A donor in a square quantum well in a strong magnetic field

A unit charge sits at the origin, and the electron is kept to 0 < z < 4 by hard walls, with no image forces. In effective atomic units the nonrelativistic electron has H = ½(p + A)² − 500 − 1/r, with A = 500(−y, x, 0), so B = 1000, and the lowest Landau level is at 0. In the 3D continuum, enclose E, the lowest level with L_z = 0.

Bounds, including those on constants and percentages, are rounded outwards (lower ones down, upper ones up), as are the least and greatest depths. Gaps and percentages come from the printed numbers.

Since 1/r ≤ 1/z, one-dimensional hydrogen gives E ≥ −1/2. Binding is measured from the empty well's lowest level, (1/32)π² ≈ 0.3084251.

The Landau level n costs 1000n. Let Vₙ(z) be the attraction's element between levels 0 and n. A unit charge at the origin has V₀ = √500·g, with ζ = √500·|z| and g = √π exp(ζ²) erfc ζ. That peaks at √(500π) ≤ 39.7, where (Vₙ/V₀)² = 1/4, 9/64 and 25/256 for n = 1, 2, 3, and falls as 1/|z| − 0.001/|z|³. On n ≥ 1, a computed matrix norm gives 1/r ≤ 1.61n√B, so the attraction and E use at most 1.61/√1000 + 0.30843/1000 ≤ 0.052 of those levels' cost. Completing the square on them puts E between the lowest levels of the 1D wells V₀ and
  W = V₀ + Y/0.948,  Y = Σ Vₙχₙ over all n ≥ 1.
Freezing z gives χₙ = Vₙ/(1000n), and Schur's test allows the smoothed χₙ = (1000n + ½p_z²)⁻¹Vₙ, taken on the whole line. The table's Y is summed from unrounded Vₙ.
z | axial attraction | V₀ | V₁ | V₂ | frozen Y | smoothed Y
0 | ∞ | 39.6 | 19.8 | 15 | 0.69 | 0.35
0.01 | 100 | 31.3 | 12.2 | 7.8 | 0.20 | 0.16
0.02 | 50.0 | 25.5 | 7.86 | 4.2 | 0.075 | 0.076
0.04 | 25.0 | 18.2 | 3.61 | 1.4 | 0.014 | 0.019
0.08 | 12.5 | 11.1 | 1.06 | 0.23 | 0.0011 | 0.0018
0.2 | 5.00 | 4.88 | 0.109 | 0.0068 | 1.2e-5 | 1.4e-5
0.8 | 1.25 | 1.25 | 0.00194 | 8.9e-6 | 3.7e-9 | 3.8e-9

The nodes of u″ = −q²u, q² = 2(depth + ε), count the levels below ε. Take ε = −0.676 with the frozen W's greatest depth in each step, and ε = −0.363 with V₀'s least. Start from u(0) = 0, and carry q and u′/u unrounded.
z | greatest | q | final u′/u | least | q | final u′/u
0 to 0.1 | 40.4 | 8.91 | 7.20 | 9.18 | 4.20 | 9.41
0.1 to 0.18 | 9.22 | 4.13 | 3.62 | 5.38 | 3.17 | 4.85
0.18 to 0.26 | 5.4 | 3.07 | 2.20 | 3.78 | 2.61 | 3.08
0.26 to 0.35 | 3.8 | 2.50 | 1.35 | 2.82 | 2.22 | 2.06
0.35 to 0.44 | 2.84 | 2.08 | 0.854 | 2.25 | 1.94 | 1.44
0.44 to 0.53 | 2.27 | 1.79 | 0.524 | 1.87 | 1.74 | 1.03
0.53 to 0.64 | 1.89 | 1.56 | 0.240 | 1.55 | 1.54 | 0.691
0.64 to 0.76 | 1.57 | 1.34 | 0.0229 | 1.31 | 1.38 | 0.426
0.76 to 0.9 | 1.32 | 1.13 | −0.158 | 1.1 | 1.21 | 0.206
0.9 to 1.1 | 1.11 | 0.932 | −0.345 | 0.908 | 1.04 | −0.0150
1.1 to 1.3 | 0.911 | 0.686 | −0.473 | 0.767 | 0.899 | −0.179
1.3 to 1.5 | 0.771 | 0.436 | −0.564 | 0.664 | 0.776 | −0.312
1.5 to 1.8 | 0.667 | 0.134i | −0.672 | 0.553 | 0.616 | −0.471
1.8 to 2.3 | 0.556 | 0.490i | −0.828 | 0.434 | 0.377 | −0.713
2.3 to 4 | 0.436 | 0.693i | −20.6 | 0.249 | 0.477i | 216 (after a node)
With 0 and 1 nodes, −0.676 ≤ E ≤ −0.363.

With fine steps, and χ₁ to χ_N smoothed and used in the trial f(z)(|0⟩ + Σχₙ|n⟩):
N | lower | upper | gap/binding | seconds
0 | −0.474923 | −0.474832 | 0.012% | 0.1
1 | −0.474924 | −0.474833 | 0.012% | 0.1
Relative gaps use the electron's binding energy at the best upper bound, 0.7832581. The adiabatic approximation, which keeps V₀ alone, has its level between −0.474916 and −0.474832. So the fine steps account for a gap of at most 0.011%, and that approximation misses at most 0.012% of the binding. The binding energy is overstated 1.03 times by 1/r ≤ 1/z.

The adiabatic state has ⟨V₀⟩ ≈ 1.04, ⟨z⟩ ≈ 1.4 and √⟨z²⟩ ≈ 1.52 (uncertified), and rms distance from the axis √(2/1000) ≈ 0.0447.

Varying L_z:
L_z | lower | upper
0 | −0.474924 | −0.474833
−1 | −0.468731 | −0.468646
−2 | −0.463540 | −0.463458
−3 | −0.458975 | −0.458896
−4 | −0.454858 | −0.454779
−5 | −0.451080 | −0.451004